Weighted Anderson clusters for a spin-½ Heisenberg strip with three sites, one triangle and one square per cell

Each cell n ∈ ℤ has spins aₙ, bₙ and cₙ of length ½ (ħ = 1), and

H = Σₙ [0.5 (aₙ·bₙ + bₙ·bₙ₊₁) − aₙ·cₙ − cₙ·aₙ₊₁ − aₙ·aₙ₊₁].

Bound the ground-state energy per cell, e, by sharing each coupling among its copies in a finite cluster, equally and then optimally.

Gaps come from the printed, rounded bounds.

If the translates of K add up to H, then e is at least K's lowest level. All bounds are verified and rounded outwards. On the consecutive sites a₁, b₁, c₁, a₂, b₂ (written a₁…b₂), equal shares give

K = (1/4) (a₁·b₁ + a₂·b₂) − a₁·c₁ − c₁·a₂ − a₁·a₂ + (1/2) b₁·b₂.

For total spin 3/2, with a₁ + b₁, a₁ + b₁ + c₁ and a₁ + b₁ + c₁ + a₂ of lengths (0, ½, 1), (1, ½, 1), (1, 3/2, 1) or (1, 3/2, 2), the matrix is [[−3/8, 3√3/8, 3√6/16, √10/16], [3√3/8, 5/8, −3√2/16, −√30/48], [3√6/16, −3√2/16, 23/32, √15/96], [√10/16, −√30/48, √15/96, −31/32]]. The sectors of K begin at −0.862 for total spin ½ (5 multiplets), −(1 + √65)/8 ≈ −1.133 for 3/2 (4) and −0.5 for 5/2 (1). So e ≥ −1.133.

On b₁…b₃, equal shares give

K = (1/4) (a₂·b₂ + a₃·b₃ + b₁·b₂ + b₂·b₃) − a₂·c₂ − (1/2) (c₁·a₂ + c₂·a₃) − a₂·a₃.

The sectors of K begin at −0.847 for total spin ½ (14 multiplets), −1.0721 for 3/2 (14), −0.993 for 5/2 (6) and −0.5 for 7/2 (1). So e ≥ −1.073.

The lowest multiplet has ⟨a₂·b₂⟩ = −0.05 and ⟨a₃·b₃⟩ = −0.46; ⟨c₁·a₂⟩ = 0.246 and ⟨c₂·a₃⟩ = 0.242; ⟨b₁·b₂⟩ = −0.68 and ⟨b₂·b₃⟩ = −0.18. To first order, moving part of a positive coupling to a copy with a higher mean, or of a negative coupling to a copy with a lower mean, raises the level, though the joint optimum need not follow this for every copy. Optimizing and rounding gives

K = 0.32 a₂·b₂ + 0.18 a₃·b₃ − a₂·c₂ − 0.56 c₁·a₂ − 0.44 c₂·a₃ − a₂·a₃ + 0.2 b₁·b₂ + 0.3 b₂·b₃.

The sectors of K begin at −0.843 for total spin ½, −1.031 for 3/2, −1.030 for 5/2 and −0.5 for 7/2. So e ≥ −1.031.

Matrix-product states of bond dimension χ give e ≤ −0.983 (χ = 2), −0.992 (χ = 4), −0.993 (χ = 8) and −0.994 (χ = 32 to 48). For 12 of the 26 clusters tried, picked by their results, the table has the lower bound with equal shares, that level's total spin, and the bound with optimized shares. A gap is the distance to −0.994 as a fraction of |e| ≈ 0.994.

cluster | spins | states | equal shares | total spin | gap | optimized | gap | time
a₁…b₂ | 5 | 32 | −1.133 | 3/2 | 14% | −1.133 | 14% | 0.01 s
a₁…c₂ | 6 | 64 | −1.134 | 2 | 14% | −1.133 | 14% | 0.03 s
b₁…b₃ | 7 | 128 | −1.073 | 3/2 | 7.9% | −1.031 | 3.7% | 0.02 s
a₁…b₃ | 8 | 256 | −1.074 | 2 | 8.0% | −1.027 | 3.3% | 0.05 s
a₁…c₃ | 9 | 512 | −1.072 | 5/2 | 7.8% | −1.027 | 3.3% | 0.1 s
b₁…b₄ | 10 | 1024 | −1.051 | 3 | 5.7% | −1.021 | 2.7% | 0.2 s
a₁…b₄ | 11 | 2048 | −1.031 | 7/2 | 3.7% | −1.014 | 2.0% | 0.4 s
b₁…c₄ | 11 | 2048 | −1.049 | 7/2 | 5.5% | −1.021 | 2.7% | 0.4 s
c₁…a₅ | 11 | 2048 | −1.070 | 7/2 | 7.6% | −1.027 | 3.3% | 1 s
a₁…c₄ | 12 | 4096 | −1.031 | 4 | 3.7% | −1.014 | 2.0% | 0.8 s
b₁…b₅ | 13 | 8192 | −1.041 | 7/2 | 4.7% | −1.010 | 1.6% | 2 s
a₁…b₅ | 14 | 16384 | −1.038 | 4 | 4.4% | −1.010 | 1.6% | 8 s

So −1.010 ≤ e ≤ −0.994. The lower bound comes from the row b₁…b₅, by a separate certificate that is not printed. Optimized, a₁…b₃ already beats the −1.031 of twelve spins with equal shares. The cluster c₁…a₅, which cuts a₁·c₁, a₁·a₂, b₁·b₂ on the left and a₅·b₅, a₅·c₅, a₅·a₆, b₄·b₅ on the right, leaves an optimized gap of 0.033, which is 1.7 times the 0.020 of a₁…b₄, which cuts c₀·a₁, a₀·a₁, b₀·b₁ on the left and a₄·c₄, a₄·a₅, b₄·b₅ on the right. On a₁…b₄ optimizing gains 0.017. With the rest kept equal, reweighting aₙ·bₙ and bₙ·bₙ₊₁ alone recovers 99.8% of the unrounded gain; aₙ·cₙ, cₙ·aₙ₊₁ and aₙ·aₙ₊₁ alone, 11% (separate gains need not add up).

On a₁…b₅, the rounded shares below, listed from left to right, prove e ≥ −1.011. This cluster's −1.010 in the table above uses the shares before rounding. At the optimum, some state of the lowest level gives all copies of a term one mean. The means are uncertified.

term | copies' means at equal shares | new shares | common mean at the optimum | trial state
aₙ·bₙ | −0.27, 0.08, −0.22, 0.08, −0.27 | 0.01, 0.14, 0.2, 0.14, 0.01 | −0.115 | −0.100
aₙ·cₙ | 0.24, 0.25, 0.25, 0.25 | −0.06, −0.36, −0.36, −0.22 | 0.248 | 0.248
cₙ·aₙ₊₁ | 0.25, 0.25, 0.25, 0.24 | −0.22, −0.36, −0.36, −0.06 | 0.248 | 0.248
aₙ·aₙ₊₁ | 0.24, 0.25, 0.25, 0.24 | −0.07, −0.43, −0.43, −0.07 | 0.243 | 0.243
bₙ·bₙ₊₁ | −0.56, −0.39, −0.39, −0.56 | 0.07, 0.18, 0.18, 0.07 | −0.426 | −0.410

Periodic rings have the uncertified energies per cell −0.9475 for 3 cells (above [−1.010, −0.994]), −1.0096 for 4 (inside) and −0.9811 for 5 (above).

With coupling J on aₙ·bₙ and bₙ·bₙ₊₁, the cluster b₁…b₃ has these rounded best shares. The upper bounds use χ ≤ 16.

J | equal-share bound | shares of aₙ·bₙ | cₙ·aₙ₊₁ | bₙ·bₙ₊₁ | e ≥ | e ≤
0.25 | −0.907 | 0.16, 0.09 | −0.6, −0.4 | 0.1, 0.15 | −0.889 | −0.869
0.75 | −1.247 | 0.5, 0.25 | −0.5, −0.5 | 0.3, 0.45 | −1.185 | −1.123
1 | −1.429 | 0.65, 0.35 | −0.45, −0.55 | 0.4, 0.6 | −1.336 | −1.258
1.5 | −1.812 | 1, 0.5 | −0.4, −0.6 | 0.6, 0.9 | −1.663 | −1.539